Bounds along a uniform stretch of BeH₂⁴⁺ (equilateral triangle)

Two electrons move in the continuum around fixed nuclei: Be, H(1) and H(2) form an equilateral triangle of side R. In atomic units Ĥ = h₁ + h₂ + 1/r₁₂ + 9/R, with h = −∇²/2 − 4/r_Be − 1/r_H(1) − 1/r_H(2), and the last term of Ĥ is the Coulomb energy among the centres. The point group is C2v, with Be at (0, 0, 0.29)R, H(1) at (0, 0.50, −0.58)R and H(2) at (0, −0.50, −0.58)R. Enclose the lowest singlet and triplet at R = 0.8, 1.25 and 2, and the two-electron levels between those sizes.

Bounds are rounded outwards (lower ones down, upper ones up), with a²L rounded down and the tangents' coefficients up. Gaps come from the printed numbers.

Certified lower bounds on the lowest few levels of h are:

R | 1a₁ | 2a₁ | 1b₂ | 1b₁
0.8 | −10.548 | −4.793 | −4.050 | −3.752
1.25 | −9.613 | −4.279 | −3.605 | −3.357
2 | −9.011 | −3.470 | −3.057 | −2.940

The electrons' repulsion is positive, so filling those levels gives a lower bound, called bare. Bazley's bound restores part of the repulsion, by the Cauchy–Schwarz inequality 1/r₁₂ ≥ (Q r₁₂ Q)⁻¹ on a set Q of orbital pairs. Correlated Gaussians give the upper bound. If that lies below Bazley's bound ρ on the next level of the same symmetry (or a later one, if several are treated together), their residual, weighted by the inverse kinetic energy, gives a third lower bound (Temple and Lehmann). The lowest singlet has no node and so is totally symmetric, while for other spins the lower bounds are taken over every symmetry and Gaussians are tried in the likeliest. The leading configurations' weights are uncertified. These first tables omit the Coulomb energy among the centres, and give in brackets the gap to the upper bound as a share of the trial function's mean electron repulsion W.

R | lowest singlet found | W | bare | Bazley | ρ | best enclosure
0.8 | ¹A₁ (1a₁)² 98% | 2.188 | −21.096 | −18.900 (6.5%) | −14.066 | [−18.7577532, −18.7577211] (0.0015%)
1.25 | ¹A₁ (1a₁)² 98% | 2.177 | −19.226 | −17.098 (9.5%) | −12.907 | [−16.8905948, −16.8905775] (0.00079%)
2 | ¹A₁ (1a₁)² 98% | 2.188 | −18.022 | −15.830 (7.7%) | −11.712 | [−15.66088755, −15.66087903] (0.00039%)

R | lowest triplet found | W | bare | Bazley | ρ | best enclosure
0.8 | ³A₁ 1a₁ 2a₁ 98% | 1.012 | −15.341 | −14.302 (1.3%) | −13.027 | [−14.289259, −14.289115] (0.014%)
1.25 | ³A₁ 1a₁ 2a₁ 98% | 0.837 | −13.892 | −13.031 (1.6%) | −11.835 | [−13.0179903, −13.0178924] (0.012%)
2 | ³A₁ 1a₁ 2a₁ 96% | 0.663 | −12.481 | −11.771 (2.2%) | −10.974 | [−11.756793, −11.756602] (0.029%)

R | triplet − singlet with Bazley's bounds | with the best
0.8 | [4.4557211, 4.610885] | [4.4684621, 4.4686382]
1.25 | [3.8595775, 4.0801076] | [3.8725872, 3.8727024]
2 | [3.88987903, 4.073398] | [3.90408603, 3.90428555]

Scaling lengths by R turns R²Ĥ into a kinetic energy plus R times a fixed potential, so for the total energy R²E is concave. At each size a, adding the centres' unrounded energy gives totals L ≤ E ≤ U. Chords of a²L bound R²E from below, and the trial function, of kinetic energy T, gives the tangent a²T + a(U − T)R from above. U is raised by 0.0001, which covers the rounding of T for R ≥ a/2.

a | singlet [L, U] | T | a²L | tangent | halfway to the next size
0.8 | [−7.5078, −7.5076] | 13.6802 | −4.8050 | 8.7554 − 16.9502R | E(1.025) ∈ [−9.5, −8.2]
1.25 | [−9.6906, −9.6904] | 13.5665 | −15.1416 | 21.1977 − 29.0711R | E(1.625) ∈ [−11.4, −9.8]
2 | [−11.1609, −11.1607] | 13.6386 | −44.6436 | 54.5544 − 49.5986R | —

a | triplet [L, U] | T | a²L | tangent | halfway to the next size
0.8 | [−3.0393, −3.0390] | 11.4257 | −1.9452 | 7.3125 − 11.5717R | E(1.025) ∈ [−5.26, −4.36]
1.25 | [−5.8180, −5.8177] | 10.1997 | −9.0907 | 15.9371 − 20.0217R | E(1.625) ∈ [−7.22, −6.29]
2 | [−7.2568, −7.2565] | 9.2727 | −29.0272 | 37.0908 − 33.0584R | —